Consistent marginals for the Kitaev–Heisenberg chain

Each cell n ∈ ℤ has two spins ½, with Pauli matrices (Xₙ, Yₙ, Zₙ) and (X′ₙ, Y′ₙ, Z′ₙ), and

H = Σₙ [XₙX′ₙ + Y′ₙYₙ₊₁ + 2 (YₙY′ₙ + ZₙZ′ₙ + X′ₙXₙ₊₁ + Z′ₙZₙ₊₁)].

Bound the ground-state energy per cell, e, by requiring a cluster's density matrix to look translation invariant.

Gaps and percentages come from the printed, rounded numbers, unless stated otherwise.

On the consecutive sites 1, 1′, 2, 2′, 3 (written 1…3), sharing each term equally among its copies gives

K = (1/2) (X₁X′₁ + X₂X′₂ + Y′₁Y₂ + Y′₂Y₃) + Y₁Y′₁ + Y₂Y′₂ + Z₁Z′₁ + Z₂Z′₂ + X′₁X₂ + X′₂X₃ + Z′₁Z₂ + Z′₂Z₃,

whose translates add up to H. The sectors of K begin at −6.4524 for even parity of the number of steps down from all spins up and −6.4524 for odd. So e ≥ −6.453 (bounds are verified and rounded outwards). Averaged over translations, the true state has the same reduced density matrix (marginal) on sites 1, 1′, 2 and on 2, 2′, 3, and minimizing ⟨K⟩ under that condition raises the bound to −6.257. To see what matters, each row below requires one more operator to have the same mean on all its copies in the cluster. Each was picked for its gain and simplicity, from up to 13 tried at that step.

operator | copies' means in the previous optimal density matrix | e ≥ | part of the full gain so far | lost if only this row is dropped (from unrounded values)
YₙY′ₙ | −0.75, −0.48 | −6.354 | 51% | 7%
Y′ₙYₙ₊₁ | −0.52, −0.73 | −6.294 | 81% | 2%
ZₙZ′ₙ | −0.721, −0.649 | −6.280 | 88% | 8%
Z′ₙZₙ₊₁ | −0.655, −0.720 | −6.267 | 95% | 8%
X′ₙXₙ₊₁ | −0.578, −0.626 | −6.260 | 98% | 4%

The multipliers of these conditions add terms that cancel between translates. Rounded, they give the certificate

K′ = 0.5 X₁X′₁ + 0.5 X₂X′₂ + 0.75 Y′₁Y₂ + 0.25 Y′₂Y₃ + 0.5 Y₁Y′₁ + 1.5 Y₂Y′₂ + 0.5 Z₁Z′₁ + 1.5 Z₂Z′₂ + 1.25 X′₁X₂ + 0.75 X′₂X₃ + 1.5 Z′₁Z₂ + 0.5 Z′₂Z₃.

The sectors of K′ begin at −6.268 for even parity and −6.268 for odd. So e ≥ −6.268. The last row's −6.260 uses the multipliers before rounding, and the full −6.257 uses all the conditions, in separate certificates.

Matrix-product states of bond dimension χ give e ≤ −5.803 (χ = 2), −5.926 (χ = 4), −5.941 (χ = 8) and −5.942 (χ = 16 to 32). The best product state found has −4.000, so the correlation energy is about 1.942. The table's three lower bounds impose no condition, equal means for the terms of H, and equal marginals. The gap from the third to −5.942 is given relative to the correlation energy.

best cluster tried of each length | states | no condition | terms of H | marginals | gap | time
1, 1′, 2 | 8 | −6.691 | −6.691 | −6.691 | 39% | 0.01 s
1…2′ | 16 | −6.691 | −6.691 | −6.691 | 39% | 0.02 s
1…3 | 32 | −6.453 | −6.258 | −6.257 | 16% | 0.04 s
1…3′ | 64 | −6.392 | −6.257 | −6.257 | 16% | 0.05 s
1…4 | 128 | −6.331 | −6.116 | −6.115 | 8.9% | 0.2 s
1…4′ | 256 | −6.272 | −6.116 | −6.115 | 8.9% | 0.8 s

Hence −6.115 ≤ e ≤ −5.942. The lower bound comes from the marginals on sites 1…4, by a separate certificate that is not printed. On sites 1…4′, operators outside H close 0.6% of the gap left at −6.116.

uncertified mean | optimum on 5 spins | on 8 | trial state
XₙX′ₙ | −0.591 | −0.574 | −0.550
Y′ₙYₙ₊₁ | −0.591 | −0.574 | −0.549
YₙY′ₙ | −0.591 | −0.575 | −0.552
ZₙZ′ₙ | −0.678 | −0.667 | −0.659
X′ₙXₙ₊₁ | −0.591 | −0.575 | −0.552
Z′ₙZₙ₊₁ | −0.678 | −0.667 | −0.659

The optimum has entropy 1.00 bits on sites 1…3 but 1.38 on 1, 1′, 2, a drop that no translation-invariant state can have. On 1…4′ the drop is 1.3 bits.

With coefficient g on O = ZₙZ′ₙ + Z′ₙZₙ₊₁, equal marginals within sites 1…4 and freshly optimized trial states with χ ≤ 16 give:

g | e ≥ | e ≤ | product state | gap | ⟨O⟩ at the optimum | in the trial state
0.5 | −4.379 | −4.257 | −3.000 | 9.7% | −0.979 | −0.940
1 | −4.898 | −4.757 | −3.000 | 8.0% | −1.099 | −1.061
2 | −6.115 | −5.942 | −4.000 | 8.9% | −1.334 | −1.319
3 | −7.560 | −7.407 | −6.000 | 11% | −1.548 | −1.592
4 | −9.191 | −9.085 | −8.000 | 9.8% | −1.704 | −1.748